One electron on the bare nuclei of C₂H₅OP (SMILES PC1CO1)

The 9 nuclei of C₂H₅OP are fixed by this idealized Z-matrix, in bohr and degrees:
P1
C2 P1 3.45
C3 C2 2.85 P1 119
O4 C3 2.7 C2 58 P1 105
H5 P1 2.65 C2 98 C3 −140
H6 P1 2.65 C2 98 C3 −45
H7 C2 2.05 P1 116 H5 70
H8 C3 2.05 C2 120 O4 −105
H9 C3 2.05 C2 118 O4 105
One nonrelativistic electron in ℝ³ has H = −½Δ − Σ Zᵢ/rᵢ in atomic units. We enclose the deepest levels of this ion, C₂H₅OP³⁹⁺.

Bounds are rounded outwards (lower ones down, upper ones up). Percentages come from the printed numbers.

Near a nucleus Z, the other 8 attract by Φ + U₁ + U₂ + …, where the multipole Uₗ has the angular mean square (Mₗrˡ)²/(2l+1), so M₁ is the field. Its 1s level should be near e = −Z²/2 − Φ. Distances are shown rounded, but all sums use them unrounded.
P1: Φ = 6/3.45 + 6/5.44 + 8/5.24 + 2×1/2.65 + 1/4.72 + 1/5.68 + 1/7.21 ≈ 5.650, so e ≈ −118.150. The fields, 0.50 from C2, 0.29 from O4, 0.20 from C3, 0.14 from H5 and 4 more, combine to M₁ = 1.04; M₂ = 0.176 and M₃ = 0.065.
O4: Φ = 15/5.24 + 6/2.69 + 6/2.7 + 1/5.86 + 1/5.12 + 2×1/4.05 + 1/4.07 ≈ 8.417, so e ≈ −40.417. The fields, 0.83 from C2, 0.82 from C3, 0.55 from P1, 0.061 from H9 and 4 more, combine to M₁ = 1.92; M₂ = 0.405 and M₃ = 0.118.

Cutting space into disjoint balls and their exterior, with Neumann conditions, lowers every level. For a nucleus alone in a ball of radius d, the slopes of hydrogen's regular s and p solutions at Zd give floors, in units of Z²: P (d = 1) has its first two levels above −0.501×225 and −0.126×225; O (d = 0.7) has its first two levels above −0.503×64 and −0.181×64; C (d = 0.7) has no level under −0.522×36; H (d = 0.6) has no level under −2.557. In P1's ball the others attract by at most Σ Z/(distance − 1) ≈ 6/2.45 + 6/4.44 + 8/4.24 + 2×1/1.65 + 1/3.72 + 1/4.68 + 1/6.21, which rounds up to 7.6. The exterior's potential is harmonic, so it is lowest on some ball's surface. For each ball, here are that attraction, the floors under its first two levels, and the floor under the potential on its surface.
ball | others | first | second | surface
P1 | 7.6 | −120.4 | −36.0 | −22.6
C2 | 14.1 | −32.9 | – | −22.7
C3 | 12.1 | −30.9 | – | −20.7
O4 | 10.7 | −42.9 | −22.3 | −22.2
H6 (the worst H) | 12.7 | −15.3 | – | −14.4
So at most 2 levels lie under ρ = −36, set by P1's second level, and the ground energy is at least −120.4, against −800 for the united atom. The balls tried give no ρ a full hartree above the 1s levels of C, so those aren't enclosed.

With that count, Temple's lower bound lies about σ²/(−36 − e) under the energy of a trial function with variance σ². A plain 1s has σ² ≈ M₁²/Z² + 9M₂²/2Z⁴ + 45M₃²/Z⁶. The factor 1 + Σ Uₗ(1/(lZ²) + r/((l+1)Z)), over l ≤ L, cancels those multipoles and gains about 9M₁²/4Z⁴ + 15M₂²/2Z⁶ + 525M₃²/8Z⁸.
P1: σ² ≈ 1.04²/225 + 0.176²/11250 + 0.065²/253125 ≈ 0.0048, and with every remainder bounded it is at most 0.0049, costing 0.0049/82.2 = 6.0×10⁻⁵. Polarizing gains 4.8×10⁻⁵ + 2.0×10⁻⁸ + 1.1×10⁻¹⁰, and leaves σ² ≤ 3.1×10⁻⁶, 3.5×10⁻⁸, 1.7×10⁻⁸ for L = 1, 2, 3.
O4: σ² ≈ 1.92²/64 + 0.405²/910 + 0.118²/5825 ≈ 0.058, and with every remainder bounded it is at most 0.058, costing 0.058/4.42 = 0.013. Polarizing gains 0.0020 + 4.7×10⁻⁶ + 5.4×10⁻⁸, and leaves σ² ≤ 0.00030, 3.5×10⁻⁵, 3.1×10⁻⁵ for L = 1, 2, 3.

Lehmann's method treats the 2 functions together: if (H−λ)(H−ρ) is negative on the span of m of them, m levels lie between λ and ρ. Terms between sites are bounded by Cauchy–Schwarz. This and Ritz's upper bounds take 0.2 s of interval arithmetic. The table has each level's enclosure without polarization, its widths before rounding as L grows, and the best enclosure.
level | near | L=0 | widths at L=1, 2, 3 | best | width/Φ
1 | P1 | [−118.149906, −118.149846] | 4×10⁻⁸, 4×10⁻¹⁰, 2×10⁻¹⁰ | [−118.149894646, −118.149894645] | 2×10⁻⁸%
2 | O4 | [−40.430, −40.416] | 7×10⁻⁵, 7×10⁻⁶, 6×10⁻⁶ | [−40.418677, −40.418670] | 8×10⁻⁵%

To more digits O4's e is in [−40.4166410, −40.4166409], so level 2 lies between 0.00202 and 0.00204 below it. The balls' −120.4 was 1.9% too low.